Casimir inequalities for a spin-(1, 3/2, 1) Heisenberg strip with three sites, one triangle and one square per cell

Each cell n ∈ ℤ has spins aₙ, bₙ and cₙ of lengths 1, 3/2 and 1 (ħ = 1), and

H = Σₙ [aₙ·bₙ + bₙ·cₙ + aₙ·cₙ + bₙ·aₙ₊₁ + cₙ·bₙ₊₁].

Bound the ground-state energy per cell, e, in exact rationals by adding angular momenta.

Bounds and percentage ranges are rounded outwards (lower ends down, upper ends up), but a fraction's decimal after ≈ is rounded to the nearest. The gap and percentages come from the printed bounds.

Averaged over n, let x = ⟨aₙ·bₙ + bₙ·cₙ⟩/2, y = ⟨aₙ·cₙ⟩ and z = ⟨bₙ·aₙ₊₁ + cₙ·bₙ₊₁⟩/2, so that e = 2x + y + 2z. A block here is two groups of spins, with one coupling inside each and one between them. The pairs in a group of total length A add up to [A(A + 1) − Σs(s + 1)]/2, and groups of lengths A ≥ B have a scalar product in [−B(A + 1), AB]. A block's lowest level, averaged over its images under the lattice's symmetries, is a linear inequality on the means, and a linear program combines these.

Single bonds give x ≥ −5/2, y ≥ −2 and z ≥ −5/2, so e ≥ −5 − 2 − 5 = −12.

Blocks of three spins:
- (a₁ + b₁ + c₁)² ≥ 3/4 (spin ½ or more) puts its three pairs' sum at or above (3/4 − 2×2 − 15/4)/2, so 2x + y ≥ −7/2 (the last optimum had −7).
- b₂·(c₁ + a₃) ≥ −3/2×(2 + 1), so z ≥ −9/4 (was −5/2).
Then e = (2x + y) + 2z ≥ −7/2 − 9/2 = −8. An optimal point is x = −5/4, y = −1, z = −9/4. Such blocks of four, five or six gain nothing in x, y and z alone.

Bring in the uncoupled p = ⟨cₙ·aₙ₊₁⟩, q = ⟨aₙ·aₙ₊₁ + cₙ·cₙ₊₁⟩/2 and r = ⟨cₙ·aₙ₊₂⟩, which must cancel in the end:
- With c₁ + a₂ + c₂ + a₃ of length 0, 1, 2, 3 or 4, 2 b₂·(c₁ + a₂ + c₂ + a₃) + c₁·a₂ + c₁·c₂ + c₁·a₃ + a₂·c₂ + a₂·a₃ + c₂·a₃ is at least −4, −8, −10, −10 or −9, so 4x + y + 4z + 2p + 2q + r ≥ −10.
- With a₁ + c₁ of length 0, 1 or 2, −2 a₂·(a₁ + c₁) + a₁·c₁ is at least 0 − 2 = −2, −2 − 1 = −3 or −4 + 1 = −3, so y − 2p − 2q ≥ −3.
- c₁·a₃ ≤ 1×1, so r ≤ 1.
Then e = (1/2)(4x + y + 4z + 2p + 2q + r) + (1/2)(y − 2p − 2q) − (1/2)r ≥ −5 − 3/2 − 1/2 = −7. An optimal point is x = −3/4, y = −1, z = −9/4, p = 2/3, q = 1/3, r = 1.

All two-group blocks of up to six among seven consecutive spins (ordered a₁, b₁, c₁, a₂, …), with 12 unknowns, stay at −7. The uncoupled p, q and r were picked with hindsight, by trying subsets of the means in this program's certificate.

From above, take products of blocks in which two groups at full length are coupled to their least total spin. The projection theorem gives the moments, and a bond between blocks has their product. Periods of 1, 2 and 3 cells were searched.
- Single spins, repeated every cell: point a₁, c₁ up and b₁ down. Then x = −3/2, y = 1 and z = −3/2, so e ≤ −5.
- Pairs: nothing lower was found.
- Up to five spins, repeated every three cells: couple b₁ + b₂ (spin 3) with c₁ + a₂ (spin 2) to total spin 1, pointing down, so that, for example, ⟨b₁·c₁⟩ = −2, ⟨bᶻ₁⟩ = −1 and ⟨cᶻ₁⟩ = 1/2; couple c₂ + a₃ + c₃ + a₄ (spin 4) with b₃ to total spin 5/2, pointing up, so that, for example, ⟨c₂·b₃⟩ = −15/8, ⟨cᶻ₂⟩ = 25/28 and ⟨bᶻ₃⟩ = −15/14. Then x = (−2×25/28 − 2×2 − 2×15/8)/6 = −89/56, y = (2×25/56 + 1)/3 = 53/84 and z = (−2×2 − 2×25/28 − 2×15/8)/6 = −89/56, so e ≤ −481/84 ≈ −5.7262.

Numerically, weighted clusters of 8 spins certify e ≥ −6.684 (0.3 s for the best cluster tried), and a matrix-product state of bond dimension 32 certifies e ≤ −6.461 (2 s). The gap between the rational bounds −7 and −481/84 is 1.27, about 20% of |e| ≈ 6.461. By the numerical bounds, the rational lower bound's own error is 24 to 43% of that gap.

The matrix-product state has x = −1.492, y = 0.330, z = −1.904, p = 0.867, q = 0.694 and r = 0.891 (uncertified). Its excess over −7, which includes its own error, is the sum of each inequality's slack times its multiplier:

inequality | slack | multiplier | product
4x + y + 4z + 2p + 2q + r ≥ −10 | 0.759 | 1/2 | 0.380
y − 2p − 2q ≥ −3 | 0.208 | 1/2 | 0.104
r ≤ 1 | 0.109 | 1/2 | 0.055

These products, from the rounded means, add up to 0.539.